A Delsarte–Yudin test of the axes through an eigenspace embedding of the Gosset graph as a ground state of exp(−4r²) on ℝP²⁰

N = 28 undirected axes in ℝ²¹ act as classical particles. Two at an angle θ have the distance r = sin θ. The energy E sums exp(−4r²) over all 378 pairs, and E₀ is its minimum. The candidate is the axes through the vertices of the Gosset graph, which is distance-regular with intersection array {27, 10, 1; 1, 10, 27}, projected on the eigenspace −3 of its adjacency matrix and normalized.

Bounds are rounded outwards (lower ones down, upper ones up).

A vertex has 27, 27, 1 others at graph distances 1, 2, 3. The eigenvalue equation for the inner products t_i at distance i reads 27t₁ = −3, 1 + 16t₁ + 10t₂ = −3t₁, 10t₁ + 16t₂ + t₃ = −3t₂, so they are −1/9, 1/9, −1. Their squares sum to 8/3 over all vertices, which confirms the dimension 56/(8/3) = 21. Opposite points share an axis, so the counts at ± each inner product are added and halved.

With t = cos²θ, a pair has f(t) = exp(4t − 4). The zonal polynomials of ℝP²⁰ are P₁ = (21t − 1)/20, P₂ = (575t² − 138t + 3)/440, P₃ = (1305t³ − 675t² + 75t − 1)/704, … Decimals are calculated from unrounded values, and then rounded.
t | partners n | f | P₁ | P₂ | P₃
1/81 | 27 | 0.01924282 | −1/27 | 227/72171 | −161/649539
So E/N = ½ Σ n f = 0.25977807. The candidate's structure factors S_k = 1 + Σ n P_k are S₁ = 0, S₂ = 2900/2673, S₃ = 23896/24057, so it's a 1-design. Any configuration's S_k are sums of squares, and for h = Σ c_k P_k,
2E/N = 28c₀ − h(1) + Σ n (f − h) + Σ_(k≥1) c_k S_k.
A bound needs h ≤ f and c₁, c₂, … ≥ 0.

Equality needs h to touch f at the candidate's value of t, tangentially. That takes degree 1, which the design's strength covers. At t = 1/81, f = 0.01924282 and f′ = 0.076971279, so the tangent is h = 0.021957856 + 0.07330598 P₁. The slack f − h = (t − 1/81)² f⁽²⁾(ξ)/2 is nonnegative, like every derivative of f.

Hence E₀/N ≥ (28c₀ − h(1))/2 ≈ (28 × 0.021957856 − 0.095263836)/2. Both slack sums vanish exactly on the candidate, so it is a ground state, and 0.2597780 ≤ E₀/N ≤ 0.2597781. Newton's products have no negative coefficient on P₁, P₂, …, so the proof works for every f with nonnegative derivatives: the candidate is universally optimal in Cohn and Kumar's sense.